One electron on the bare nuclei of C₄H₆O₂ (SMILES O=C/C=C\CO)

The 12 nuclei of C₄H₆O₂ are fixed by this idealized Z-matrix, in bohr and degrees:
O1
C2 O1 2.3
C3 C2 2.8 O1 124
C4 C3 2.55 C2 125 O1 5
C5 C4 2.85 C3 128 C2 0
O6 C5 2.65 C4 110 C3 −60
H7 C2 2.1 O1 122 C3 180
H8 C3 2.05 C2 115 O1 −175
H9 C4 2.05 C3 118 C2 180
H10 C5 2.05 C4 110 C3 180
H11 C5 2.05 C4 112 C3 60
H12 O6 1.85 C5 105 C4 75
One nonrelativistic electron in ℝ³ has H = −½Δ − Σ Zᵢ/rᵢ in atomic units. We enclose the deepest levels of this ion, C₄H₆O₂⁴⁵⁺.

Bounds are rounded outwards (lower ones down, upper ones up). Percentages come from the printed numbers.

Near a nucleus Z, the other 11 attract by Φ + U₁ + U₂ + …, where the multipole Uₗ has the angular mean square (Mₗrˡ)²/(2l+1), so M₁ is the field. Its 1s level should be near e = −Z²/2 − Φ. Distances are shown rounded, but all sums use them unrounded.
O1: Φ = 6/2.3 + 6/4.51 + 2×6/5.55 + 8/5.13 + 1/3.85 + 1/6.22 + 2×1/7.59 + 1/5.24 + 1/3.51 ≈ 8.823, so e ≈ −40.823. The fields, 1.1 from C2, 0.30 from O6, 0.30 from C3, 0.20 from C5 and 7 more, combine to M₁ = 1.74; M₂ = 0.510 and M₃ = 0.225.
C2: Φ = 8/2.3 + 6/2.8 + 6/4.75 + 6/5.91 + 8/6.07 + 1/2.1 + 1/4.11 + 1/6.56 + 1/7.89 + 1/5.98 + 1/4.90 ≈ 10.589, so e ≈ −28.589. The fields, 1.5 from O1, 0.77 from C3, 0.27 from C4, 0.23 from H7 and 7 more, combine to M₁ = 1.59; M₂ = 0.704 and M₃ = 0.362.
C3: Φ = 8/4.51 + 6/2.8 + 6/2.55 + 6/4.86 + 8/5.80 + 1/4.13 + 1/2.05 + 1/3.95 + 1/6.46 + 1/5.54 + 1/5.47 ≈ 10.387, so e ≈ −28.387. The fields, 0.92 from C4, 0.77 from C2, 0.39 from O1, 0.25 from C5 and 7 more, combine to M₁ = 1.36; M₂ = 0.515 and M₃ = 0.243.
C4: Φ = 8/5.55 + 6/4.75 + 6/2.55 + 6/2.85 + 8/4.51 + 1/6.50 + 1/3.99 + 1/2.05 + 1/4.04 + 1/4.09 + 1/4.97 ≈ 10.523, so e ≈ −28.523. The fields, 0.92 from C3, 0.74 from C5, 0.39 from O6, 0.27 from C2 and 7 more, combine to M₁ = 1.30; M₂ = 0.508 and M₃ = 0.237.
C5: Φ = 8/5.55 + 6/5.91 + 6/4.86 + 6/2.85 + 8/2.65 + 1/7.98 + 1/6.68 + 1/4.13 + 2×1/2.05 + 1/3.60 ≈ 10.588, so e ≈ −28.588. The fields, 1.1 from O6, 0.74 from C4, 0.26 from O1, 0.25 from C3 and 7 more, combine to M₁ = 1.41; M₂ = 0.287 and M₃ = 0.281.
O6: Φ = 8/5.13 + 6/6.07 + 6/5.80 + 6/4.51 + 6/2.65 + 1/8.10 + 1/7.68 + 1/5.95 + 1/3.84 + 1/3.82 + 1/1.85 ≈ 8.665, so e ≈ −40.665. The fields, 0.85 from C5, 0.30 from O1, 0.30 from C4, 0.29 from H12 and 7 more, combine to M₁ = 1.65; M₂ = 0.334 and M₃ = 0.174.

Cutting space into disjoint balls and their exterior, with Neumann conditions, lowers every level. For a nucleus alone in a ball of radius d, the slopes of hydrogen's regular s and p solutions at Zd give floors, in units of Z²: O (d = 0.9) has its first two levels above −0.501×64 and −0.167×64; C (d = 0.9) has its first two levels above −0.504×36 and −0.183×36; H (d = 0.5) has no level under −3.056. In O1's ball the others attract by at most Σ Z/(distance − 0.9) ≈ 6/1.4 + 6/3.61 + 2×6/4.65 + 8/4.23 + 1/2.95 + 1/5.32 + 2×1/6.69 + 1/4.34 + 1/2.61, which rounds up to 11.9. The exterior's potential is harmonic, so it is lowest on some ball's surface. For each ball, here are that attraction, the floors under its first two levels, and the floor under the potential on its surface.
ball | others | first | second | surface
O1 | 11.9 | −44.0 | −22.6 | −20.8
C2 | 15.1 | −33.3 | −21.7 | −21.8
C3 | 14.3 | −32.5 | −20.9 | −21.0
C4 | 14.5 | −32.7 | −21.1 | −21.2
C5 | 14.9 | −33.1 | −21.5 | −21.6
O6 | 11.6 | −43.7 | −22.3 | −20.5
H12 (the worst H) | 15.4 | −18.5 | – | −17.4
So at most 6 levels lie under ρ = −22.6, set by O1's second level, and the ground energy is at least −44, against −1058 for the united atom.

With that count, Temple's lower bound lies about σ²/(−22.6 − e) under the energy of a trial function with variance σ². A plain 1s has σ² ≈ M₁²/Z² + 9M₂²/2Z⁴ + 45M₃²/Z⁶. The factor 1 + Σ Uₗ(1/(lZ²) + r/((l+1)Z)), over l ≤ L, cancels those multipoles and gains about 9M₁²/4Z⁴ + 15M₂²/2Z⁶ + 525M₃²/8Z⁸.
O1: σ² ≈ 1.74²/64 + 0.510²/910 + 0.225²/5825 ≈ 0.048, and with every remainder bounded it is at most 0.048, costing 0.048/18.2 = 0.0026. Polarizing gains 0.0017 + 7.4×10⁻⁶ + 2.0×10⁻⁷, and leaves σ² ≤ 0.00039, 3.5×10⁻⁵, 2.3×10⁻⁵ for L = 1, 2, 3.
C2: σ² ≈ 1.59²/36 + 0.704²/288 + 0.362²/1037 ≈ 0.072, and with every remainder bounded it is at most 0.073, costing 0.073/5.99 = 0.012. Polarizing gains 0.0044 + 8.0×10⁻⁵ + 5.1×10⁻⁶, and leaves σ² ≤ 0.0024, 0.00041, 0.00023 for L = 1, 2, 3.
C3: σ² ≈ 1.36²/36 + 0.515²/288 + 0.243²/1037 ≈ 0.052, and with every remainder bounded it is at most 0.053, costing 0.053/5.79 = 0.0092. Polarizing gains 0.0032 + 4.3×10⁻⁵ + 2.3×10⁻⁶, and leaves σ² ≤ 0.0012, 0.00018, 9.6×10⁻⁵ for L = 1, 2, 3.
C4: σ² ≈ 1.30²/36 + 0.508²/288 + 0.237²/1037 ≈ 0.048, and with every remainder bounded it is at most 0.049, costing 0.049/5.92 = 0.0083. Polarizing gains 0.0029 + 4.1×10⁻⁵ + 2.2×10⁻⁶, and leaves σ² ≤ 0.0012, 0.00016, 8.2×10⁻⁵ for L = 1, 2, 3.
C5: σ² ≈ 1.41²/36 + 0.287²/288 + 0.281²/1037 ≈ 0.056, and with every remainder bounded it is at most 0.056, costing 0.056/5.99 = 0.0093. Polarizing gains 0.0035 + 1.3×10⁻⁵ + 3.1×10⁻⁶, and leaves σ² ≤ 0.00056, 0.00022, 0.00012 for L = 1, 2, 3.
O6: σ² ≈ 1.65²/64 + 0.334²/910 + 0.174²/5825 ≈ 0.043, and with every remainder bounded it is at most 0.043, costing 0.043/18.1 = 0.0024. Polarizing gains 0.0015 + 3.2×10⁻⁶ + 1.2×10⁻⁷, and leaves σ² ≤ 0.00019, 2.4×10⁻⁵, 1.8×10⁻⁵ for L = 1, 2, 3.

Lehmann's method treats the 6 functions together: if (H−λ)(H−ρ) is negative on the span of m of them, m levels lie between λ and ρ. Terms between sites are bounded by Cauchy–Schwarz. This and Ritz's upper bounds take 0.8 s of interval arithmetic. The table has each level's enclosure without polarization, its widths before rounding as L grows, and the best enclosure.
level | near | L=0 | widths at L=1, 2, 3 | best | width/Φ
1 | O1 | [−40.8252, −40.8225] | 2×10⁻⁵, 2×10⁻⁶, 1×10⁻⁶ | [−40.824194, −40.824192] | 2×10⁻⁵%
2 | O6 | [−40.6672, −40.6647] | 1×10⁻⁵, 1×10⁻⁶, 8×10⁻⁷ | [−40.6662894, −40.6662884] | 1×10⁻⁵%
3 | C2 | [−28.601, −28.588] | 0.0004, 7×10⁻⁵, 4×10⁻⁵ | [−28.59334, −28.59329] | 0.0005%
4 | C5 | [−28.5971, −28.5877] | 9×10⁻⁵, 4×10⁻⁵, 2×10⁻⁵ | [−28.59121, −28.59118] | 0.0003%
5 | C4 | [−28.5314, −28.5231] | 0.0002, 4×10⁻⁵, 2×10⁻⁵ | [−28.52615, −28.52611] | 0.0004%
6 | C3 | [−28.3960, −28.3868] | 0.0002, 4×10⁻⁵, 3×10⁻⁵ | [−28.39017, −28.39013] | 0.0004%

The O levels spread over at least 0.157, from O1 up to O6. The C levels spread over at least 0.203, from C2 up to C3. To more digits C2's e is in [−28.5887985, −28.5887984], so level 3 lies between 0.00449 and 0.00455 below it. The balls' −44 was 7.8% too low.